Casimir inequalities for a spin-½ Heisenberg strip with three sites, one triangle and one square per cell

Each cell n ∈ ℤ has spins aₙ, bₙ and cₙ of length ½ (ħ = 1), and

H = Σₙ [aₙ·bₙ + aₙ·aₙ₊₁ + aₙ·bₙ₊₁ + bₙ·cₙ + bₙ·cₙ₊₁ + cₙ·aₙ₊₂].

Bound the ground-state energy per cell, e, in exact rationals by adding angular momenta.

Bounds and percentage ranges are rounded outwards (lower ends down, upper ends up), but a fraction's decimal after ≈ is rounded to the nearest. The gap and percentages come from the printed bounds.

Averaged over n, let x = ⟨aₙ·bₙ⟩, y = ⟨aₙ·aₙ₊₁⟩, z = ⟨aₙ·bₙ₊₁⟩, u = ⟨bₙ·cₙ⟩, v = ⟨bₙ·cₙ₊₁⟩ and w = ⟨cₙ·aₙ₊₂⟩, so that e = x + y + z + u + v + w. A block here is two groups of spins, with one coupling inside each and one between them. The pairs in a group of total length A add up to [A(A + 1) − Σs(s + 1)]/2, and groups of lengths A ≥ B have a scalar product in [−B(A + 1), AB]. A block's lowest level is a linear inequality on the means, and a linear program combines these.

Single bonds give x ≥ −3/4, y ≥ −3/4, z ≥ −3/4, u ≥ −3/4, v ≥ −3/4 and w ≥ −3/4, so e ≥ −3/4 − 3/4 − 3/4 − 3/4 − 3/4 − 3/4 = −9/2 = −4.5.

Blocks of three spins:
- (a₁ + a₂ + b₂)² ≥ 3/4 (spin ½ or more) puts its three pairs' sum at or above (3/4 − 3×3/4)/2, so x + y + z ≥ −3/4 (the last optimum had −9/4).
- b₁·(c₁ + c₂) ≥ −½×(1 + 1), so u + v ≥ −1 (was −3/2).
- c₁·(b₁ + a₃) ≥ −½×(1 + 1), so u + w ≥ −1 (was −3/2).
- c₂·(b₁ + a₄) ≥ −½×(1 + 1), so v + w ≥ −1 (was −3/2).
Then e = (x + y + z) + (1/2)(u + v) + (1/2)(u + w) + (1/2)(v + w) ≥ −3/4 − 1/2 − 1/2 − 1/2 = −9/4 = −2.25. An optimal point is x = −1/2, y = −1/2, z = 1/4, u = −1/2, v = −1/2, w = −1/2.

Blocks of four spins:
- c₂·(b₁ + b₂ + a₄) ≥ −½×(3/2 + 1), so u + v + w ≥ −5/4 (was −3/2).
Then e = (x + y + z) + (u + v + w) ≥ −3/4 − 5/4 = −2. An optimal point is x = −1/2, y = 0, z = −1/4, u = −1/2, v = −1/4, w = −1/2. Such blocks of five or six gain nothing in x, y, z, u, v and w alone.

Bring in the uncoupled p = ⟨bₙ·bₙ₊₁⟩, q = ⟨bₙ·aₙ₊₂⟩ and r = ⟨bₙ·aₙ₊₃⟩, which must cancel in the end:
- b₂·(a₁ + a₂ + c₂ + c₃) ≥ −½×(2 + 1), so x + z + u + v ≥ −3/2.
- a₃·(c₁ + b₃ + b₄) ≥ −½×(3/2 + 1), so x + z + w ≥ −5/4.
- With a₃ + a₄ of length 0 or 1, −2 b₁·(a₃ + a₄) + a₃·a₄ is at least 0 − 3/4 = −3/4 or −1 + 1/4 = −3/4, so y − 2q − 2r ≥ −3/4.
- With b₁ + b₂ + a₄ of length ½ or 3/2, 3 c₂·(b₁ + b₂ + a₄) + b₁·b₂ + b₁·a₄ + b₂·a₄ is at least −9/4 − 3/4 = −3 or −15/4 + 3/4 = −3, so 3u + 3v + 3w + p + q + r ≥ −3.
- b₁·b₂ ≤ ½×½, so p ≤ 1/4.
Then e = (11/13)(x + y + z) + (1/13)(x + z + u + v) + (1/13)(x + z + w) + (2/13)(y − 2q − 2r) + (4/13)(3u + 3v + 3w + p + q + r) − (4/13)p ≥ −33/52 − 3/26 − 5/52 − 3/26 − 12/13 − 1/13 = −51/26 ≈ −1.9615. An optimal point is x = −1/4, y = 1/52, z = −27/52, u = −23/52, v = −15/52, w = −25/52, p = 1/4, q = 9/52, r = 11/52.

All two-group blocks of up to six among nine consecutive spins (ordered a₁, b₁, c₁, a₂, …), with 24 unknowns, give e ≥ −1.8674 from 22 inequalities, a separate certificate that is not printed. The uncoupled p, q and r were picked with hindsight, by trying subsets of the means in this program's certificate.

From above, take products of blocks in which two groups at full length are coupled to their least total spin. The projection theorem gives the moments, and a bond between blocks has their product. Periods of 1, 2 and 3 cells were searched.
- Single spins, repeated every two cells: point a₁, c₁, c₂ up and b₁, a₂, b₂ down. Then x = (−1/4 + 1/4)/2 = 0, y = −1/4, z = (−1/4 + 1/4)/2 = 0, u = −1/4, v = −1/4 and w = (1/4 − 1/4)/2 = 0, so e ≤ −3/4 = −0.75.
- Pairs, repeated every two cells: couple a₁ with a₂ to a singlet, so that ⟨a₁·a₂⟩ = −3/4; likewise b₁ with c₁; likewise b₂ with c₂. Then x = 0, y = (−3/4 + 0)/2 = −3/8, z = 0, u = −3/4, v = 0 and w = 0, so e ≤ −9/8 = −1.125.
- Up to four spins, repeated every three cells: couple a₁ + c₂ (spin 1) with b₁ + b₂ (spin 1) to a singlet, so that, for example, ⟨a₁·b₁⟩ = −1/2; couple c₁ + a₂ (spin 1) with a₃ to total spin ½, pointing up, so that, for example, ⟨c₁·a₃⟩ = −1/2, ⟨cᶻ₁⟩ = 1/3 and ⟨aᶻ₃⟩ = −1/6; couple b₃ with c₃ to a singlet, so that ⟨b₃·c₃⟩ = −3/4. Then x = (−1/2 + 2×0)/3 = −1/6, y = (2×0 − 1/2)/3 = −1/6, z = (−1/2 + 2×0)/3 = −1/6, u = (0 − 1/2 − 3/4)/3 = −5/12, v = (−1/2 + 2×0)/3 = −1/6 and w = (−1/2 + 2×0)/3 = −1/6, so e ≤ −5/4 = −1.25.

Numerically, locally translation-invariant density matrices on 11 spins certify e ≥ −1.713 (1 s for the best cluster tried), and a matrix-product state of bond dimension 32 certifies e ≤ −1.579 (2 s). The gap between the rational bounds −1.8674 (from all two-group blocks) and −5/4 is 0.617, about 39% of |e| ≈ 1.579. By the numerical bounds, the rational lower bound's own error is 25 to 47% of that gap.

The matrix-product state has x = −0.289, y = −0.022, z = −0.242, u = −0.316, v = −0.312, w = −0.399, p = 0.118, q = 0.123 and r = 0.117 (uncertified). Its excess over −51/26, which includes its own error, is the sum of each inequality's slack times its multiplier:

inequality | slack | multiplier | product
x + y + z ≥ −3/4 | 0.197 | 11/13 | 0.167
x + z + u + v ≥ −3/2 | 0.341 | 1/13 | 0.026
x + z + w ≥ −5/4 | 0.320 | 1/13 | 0.025
y − 2q − 2r ≥ −3/4 | 0.248 | 2/13 | 0.038
3u + 3v + 3w + p + q + r ≥ −3 | 0.277 | 4/13 | 0.085
p ≤ 1/4 | 0.132 | 4/13 | 0.041

These products, from the rounded means, add up to 0.382.

With coupling J on the w bonds, e = x + y + z + u + v + Jw. Leaving out the uncoupled pairs, the inequalities above give:

J | optimal x, y, z, u, v, w | e ≥
0 to 1 | 0, −1/2, −1/4, −3/4, −1/4, −1/4 | −7/4 − (1/4)J
1 to 4 | −1/4, −1/4, −1/4, −1/4, −1/4, −3/4 | −5/4 − (3/4)J